Weighted Anderson clusters for the spin-(½, 1) Heisenberg comb on a J₁–J₂ backbone

Each cell n ∈ ℤ has spins aₙ and bₙ of lengths ½ and 1 (ħ = 1), and

H = Σₙ [−aₙ·aₙ₊₁ + 0.75 aₙ·bₙ + aₙ·aₙ₊₂].

Bound the ground-state energy per cell, e, by sharing each coupling among its copies in a finite cluster, equally and then optimally.

Gaps come from the printed, rounded bounds.

If the translates of K add up to H, then e is at least K's lowest level. All bounds are verified and rounded outwards. On the consecutive sites a₁, b₁, a₂, b₂, a₃ (written a₁…a₃), equal shares give

K = −(1/2) (a₁·a₂ + a₂·a₃) + (3/8) (a₁·b₁ + a₂·b₂) + a₁·a₃.

The sectors of K begin at −1.217 for total spin ½ (6 multiplets), −1.207 for 3/2 (7), −0.660 for 5/2 (4) and 0.375 for 7/2 (1). So e ≥ −1.217.

The lowest multiplet has ⟨a₁·a₂⟩ = −0.04 and ⟨a₂·a₃⟩ = 0.08; ⟨a₁·b₁⟩ = −0.49 and ⟨a₂·b₂⟩ = −1.00. To first order, moving part of a positive coupling to a copy with a higher mean, or of a negative coupling to a copy with a lower mean, raises the level. Optimizing and rounding gives

K = −0.6 a₁·a₂ − 0.4 a₂·a₃ + 0.7 a₁·b₁ + 0.05 a₂·b₂ + a₁·a₃.

The sectors of K begin at −1.089 for total spin ½, −1.0903 for 3/2, −1.014 for 5/2 and 0.375 for 7/2. So e ≥ −1.091. This cluster's −1.079 in the table below uses the shares before rounding.

Matrix-product states of bond dimension χ give e ≤ −0.846 (χ = 2), −0.907 (χ = 4), −0.920 (χ = 8), −0.929 (χ = 16), −0.934 (χ = 32) and −0.935 (χ = 48). For 8 of the 12 clusters tried, picked by their results, the table has the lower bound with equal shares, that level's total spin, and the bound with optimized shares. A gap is the distance to −0.935 as a fraction of |e| ≈ 0.935.

cluster | spins | states | equal shares | total spin | gap | optimized | gap | time
a₁…a₃ | 5 | 72 | −1.217 | ½ | 30% | −1.079 | 15% | 0.01 s
a₁…b₃ | 6 | 216 | −1.152 | ½ | 23% | −1.077 | 15% | 0.01 s
a₁…a₄ | 7 | 432 | −1.106 | 1 | 18% | −1.070 | 14% | 0.07 s
a₁…b₄ | 8 | 1296 | −1.084 | 0 | 16% | −1.069 | 14% | 0.2 s
a₁…a₅ | 9 | 2592 | −1.037 | ½ | 11% | −0.989 | 5.8% | 0.7 s
b₁…b₅ | 9 | 3888 | −1.084 | 1 | 16% | −1.069 | 14% | 1 s
a₁…b₅ | 10 | 7776 | −1.020 | ½ | 9.1% | −0.982 | 5.0% | 0.4 s
a₁…a₆ | 11 | 15552 | −1.022 | 0 | 9.3% | −0.976 | 4.4% | 5 s

So −0.976 ≤ e ≤ −0.935. The lower bound comes from the row a₁…a₆, whose shares are listed below. The cluster b₁…b₅, which cuts a₁·a₂, a₁·b₁, a₀·a₂, a₁·a₃ on the left and a₅·a₆, a₄·a₆, a₅·a₇ on the right, leaves an optimized gap of 0.134, which is 2.5 times the 0.054 of a₁…a₅, which cuts a₀·a₁, a₋₁·a₁, a₀·a₂ on the left and a₅·a₆, a₅·b₅, a₄·a₆, a₅·a₇ on the right. On a₁…a₅ optimizing gains 0.048. With the rest kept equal, reweighting aₙ·aₙ₊₁ alone recovers 13% of the unrounded gain; aₙ·bₙ alone, 46%; aₙ·aₙ₊₂ alone, 12% (separate gains need not add up).

On a₁…a₆, the rounded shares below, listed from left to right, prove e ≥ −0.976. At the optimum, some state of the lowest level gives all copies of a term one mean. The means are uncertified.

term | copies' means at equal shares | new shares | common mean at the optimum | trial state
aₙ·aₙ₊₁ | 0.13, −0.03, 0.11, −0.06, 0.15 | −0.11, −0.26, −0.35, −0.24, −0.04 | 0.056 | 0.050
aₙ·bₙ | −0.88, −0.90, −0.80, −0.71, −0.89 | 0.06, 0.03, 0.4, 0.21, 0.05 | −0.848 | −0.869
aₙ·aₙ₊₂ | −0.30, −0.30, −0.31, −0.43 | 0.33, 0.19, 0.33, 0.15 | −0.284 | −0.234

Periodic rings have the uncertified energies per cell −0.9579 for 5 cells (inside [−0.976, −0.935]) and −0.9182 for 6 (above).

With coupling J on aₙ·aₙ₊₂, the cluster a₁…a₃ has these rounded best shares. The upper bounds use χ ≤ 16.

J | equal-share bound | shares of aₙ·aₙ₊₁ | aₙ·bₙ | e ≥ | e ≤
0.25 | −0.902 | −0.75, −0.25 | 0.35, 0.4 | −0.871 | −0.837
0.5 | −0.952 | −0.65, −0.35 | 0.65, 0.1 | −0.912 | −0.845
1.5 | −1.557 | −0.5, −0.5 | 0.75, 0 | −1.359 | −1.069
2 | −1.916 | −0.5, −0.5 | 0.75, 0 | −1.672 | −1.240